A sum of squares for two coupled anharmonic coordinates

(a) A particle in two dimensions has H = −∇² + V with V = x⁴/4 + 4x²y² + y⁴/4 + 2x² (ħ²/2m = 1). E₀ is its lowest energy. Enclose E₀ between a sum of squares and a Gaussian.
(b) As in (a), with V = x⁴ + 4x²y² + y⁴/4 + 2x².
(c) As in (a), with V = 9x⁴ + 4x²y² + y⁴/4 + 2x².

Bounds are rounded outwards (lower ones down, upper ones up). Gaps and percentages come from the rounded numbers as printed.

(a) For any real vector field W, H = ΣAᵢ†Aᵢ + U with Aᵢ = ∂ᵢ + Wᵢ and U = V + div W − |W|². So E₀ ≥ min U.

W = (2x/3, 2y/3) has div W = 4/3 and |W|² = 4x²/9 + 4y²/9, so
  U = x⁴/4 + 4x²y² + y⁴/4 + 14x²/9 − 4y²/9 + 4/3
    = (1/4)(x² + y² − 8/9)² + 7x²y²/2 + 2x² + 92/81
and E₀ ≥ 92/81 > 1.13.

W = (8x/5, 4y/5) has div W = 12/5 and |W|² = 64x²/25 + 16y²/25, so
  U = x⁴/4 + 4x²y² + y⁴/4 − 14x²/25 − 16y²/25 + 12/5
    = (1/4)(x² + 2y²/3 − 28/25)² + (5/36)(y² − 24/25)² + 11x²y²/3 + 1224/625
and E₀ ≥ 1224/625 > 1.95.

Upper bound. Let ψ² be Gaussian with variances (α, β) and mean 0, so that its kinetic energy is 1/(4α) + 1/(4β). Here ⟨V⟩ = 3α²/4 + 4αβ + 3β²/4 + 2α. With α = 3/10 and β = 2/5, E₀ ≤ (5/6 + 5/8) + (27/400 + 12/25 + 3/25 + 3/5) = 3271/1200 < 2.73.

So 1.95 ≤ E₀ ≤ 2.73, a gap of 29% of the zero-point energy. Numerically (uncertified) E₀ ≈ 2.653. On the same scale the lower bounds 1.13 and 1.95 miss it by 57% and 26%, and the upper by 2.9%.

(b) W = (2x/3, 2y/3) has div W = 4/3 and |W|² = 4x²/9 + 4y²/9, so
  U = x⁴ + 4x²y² + y⁴/4 + 14x²/9 − 4y²/9 + 4/3
    = (x² − 2/9)² + (1/4)(y² − 8/9)² + 4x²y² + 2x² + 88/81
and E₀ ≥ 88/81 > 1.08.

W = (7x/4, 3y/4) has div W = 5/2 and |W|² = 49x²/16 + 9y²/16, so
  U = x⁴ + 4x²y² + y⁴/4 − 17x²/16 − 9y²/16 + 5/2
    = (x² + 3y²/8 − 17/32)² + (7/64)(y² − 3/4)² + 13x²y²/4 + 69/32
and E₀ ≥ 69/32 > 2.15.

Upper bound. Here ⟨V⟩ = 3α² + 4αβ + 3β²/4 + 2α. With α = 1/5 and β = 2/5, E₀ ≤ (5/4 + 5/8) + (3/25 + 8/25 + 3/25 + 2/5) = 567/200 < 2.84.

So 2.15 ≤ E₀ ≤ 2.84, a gap of 25% of the zero-point energy. Numerically (uncertified) E₀ ≈ 2.784. On the same scale the lower bounds 1.08 and 2.15 miss it by 61% and 23%, and the upper by 2.0%.

(c) W = (x, y) has div W = 2 and |W|² = x² + y², so
  U = 9x⁴ + 4x²y² + y⁴/4 + x² − y² + 2
    = 9x⁴ + (1/4)(y² − 2)² + 4x²y² + x² + 1
and E₀ ≥ 1.

W = (5x/2, 5y/6) has div W = 10/3 and |W|² = 25x²/4 + 25y²/36, so
  U = 9x⁴ + 4x²y² + y⁴/4 − 17x²/4 − 25y²/36 + 10/3
    = 9(x² + 5y²/36 − 17/72)² + (11/144)(y² − 15/22)² + 3x²y²/2 + 4429/1584
and E₀ ≥ 4429/1584 > 2.79.

Upper bound. Here ⟨V⟩ = 27α² + 4αβ + 3β²/4 + 2α. With α = 3/20 and β = 2/5, E₀ ≤ (5/3 + 5/8) + (243/400 + 6/25 + 3/25 + 3/10) = 4271/1200 < 3.56.

So 2.79 ≤ E₀ ≤ 3.56, a gap of 22% of the zero-point energy. Numerically (uncertified) E₀ ≈ 3.509. On the same scale the lower bounds 1.00 and 2.79 miss it by 72% and 20%, and the upper by 1.5%.